The ground-state spin of spins 1/2 and 2 on a gyroelongated square bipyramid

Sites 1…8 have spin s = 2; sites 9, 10 have spin s = 1/2. H = Σ J Sᵢ·Sⱼ over 24 bonds:
J = 4 on 1–2, 1–4, 2–3, 3–4, 5–6, 5–8, 6–7, 7–8
J = 1 on 1–9, 2–9, 3–9, 4–9, 5–10, 6–10, 7–10, 8–10
J = −1 on 1–5, 1–6, 2–6, 2–7, 3–7, 3–8, 4–5, 4–8
Without diagonalizing, which total spin from 0 to 17 has the least energy E(S)? M is the total Sᶻ.

Bounds are rounded outwards (lower ones down, upper ones up). Differences and the percentage come from the printed bounds.

Lieb–Mattis fails on the loop 1–2–6–1, with its 1 antiferromagnetic bond. A best collinear state turns 2, 4, 5, 7 down and frustrates 1–5, 1–9, 2–6, 3–7, 3–9, 4–8, 6–10, 8–10, for an energy −168 + 2×20 = −128 and |M| = 1. Others tie with it at |M| = 0.

S(A) sums the spins on the sites A, and a ⊗ b → c gives the sizes of two spins and of their sum. In a coupled state Sᵢ acts as gᵢS(A) (projection theorem), with g = 1 at first. Joining A to B adds the energy K times the product S(A)·S(B), where K = Σ J gᵢgⱼ over the bonds between them:
  Align S(1,3) to 4: g = 1/2.
  Align S(2,4) to 4: g = 1/2.
  Align S(5,7) to 4: g = 1/2.
  Align S(6,8) to 4: g = 1/2.
  S₉ with S₁₀, 1/2 ⊗ 1/2 → 0: product (0 − 0.75 − 0.75)/2 = −0.75, K = 0, energy 0.
  S(1,3) with S(2,4), 4 ⊗ 4 → 0: product (0 − 20 − 20)/2 = −20, K = 4×4×(1/2)×(1/2) = 4, energy −80.
  S(5,7) with S(6,8), 4 ⊗ 4 → 0: product (0 − 20 − 20)/2 = −20, K = 4×4×(1/2)×(1/2) = 4, energy −80.
So min E ≤ −2×80 = −160, with S = 0. A matrix-product state certifies E(0) ≤ −160.13. Any sector with a lower bound above that is out.

Split H − 13M into solvable pieces and their symmetry images, whose minima add up to a lower bound. M′ is a piece's own M:
  −S₁·S₅ is least at 2 ⊗ 2 → 4: −4; likewise S₁·S₆, S₂·S₆, S₂·S₇, S₃·S₇, S₃·S₈, S₄·S₅ and S₄·S₈
  0.25 S(1,2,9)² − 1.25M′ is least at spin 3/2: 0.25×3.75 − 1.25×(3/2) = −0.9375 [8 images]
  3.5 S(1,3)·S(2,4) − 10.5M′ is least at 4 ⊗ 4 → 2: 3.5×(−17) − 10.5×2 = −80.5; likewise S(5,7)·S(6,8)
Bonds in several pieces get their full J: 3.5 + 0.5 = 4 on 1–2; 2×0.5 = 1 on 1–9 (and bonds equivalent by symmetry). The pieces' fields total 10.5 + 2×1.25 = 13 on 1…8; 4×1.25 = 5 on 9, 10. The field missing on single spins costs at most 2×8×(1/2) = 8. Subtract the squares' s(s+1) terms, 25.5. The sum is −8×4 − 8×0.9375 − 2×80.5 − 8 − 25.5 = −234, so at M = S, E(S) ≥ −234 + 13S. That reaches −160.13 at S ≈ 5.68, and excludes S ≥ 6.

A moment bound minimizes ⟨H⟩ requiring only ⟨O†O⟩ ≥ 0 for spin polynomials O of a given degree (at degree 3, scalars and vectors on connected sites), and that S² acts as S(S+1) in the moments used. Optimality adds two facts about a sector's lowest state: ⟨[H, Sᵢ·Sⱼ×Sₖ]⟩ = 0, and ⟨[O, [H, O]]⟩ ≥ 0 for O = Σ c Sᵢ·Sⱼ. Certified bounds on E(S) (costs are for S = 0), with a dash where one wasn't run:
S | multiplets | degree 1 (7 moments, <0.1 s) ≥ | degree 2 (88, <0.1 s) ≥ | + optimality (88, 0.2 s) ≥ | + degree 3 (741, 2 s) ≥ | trial ≤
0 | 4165 | −192.17 | −160.21 | −160.20 | −160.14 | −160.13
1 | 11,845 | −192.19 | −160.21 | −160.20 | −160.14 | −160.13
2 | 17,740 | −190.93 | −156.94 | – | – | –
3 | 21,140 | −187.88 | −151.81 | – | – | –
4 | 21,880 | −183.06 | −144.93 | – | – | –
5 | 20,320 | −176.49 | −136.30 | – | – | –
The spins not listed are already excluded.

Degree 1 removes none; degree 2 removes S = 2 to 5; optimality removes none; degree 3 removes none. E(0) is enclosed to 0.01 (0.0062% of 160.13). The bounds don't decide between S = 0 and 1. The trial energy for S = 1 is level with that for 0 to within rounding, and E(1) is enclosed to 0.01.

Uncertified, symmetrized ⟨Sᵢ·Sⱼ⟩ at S = 0 in the last relaxation (trial state in brackets), for one bond of each symmetry class: −5.00 (−5.00) on 1–2, 0.03 (0.03) on 1–5, −0.0001 (0.00) on 1–9.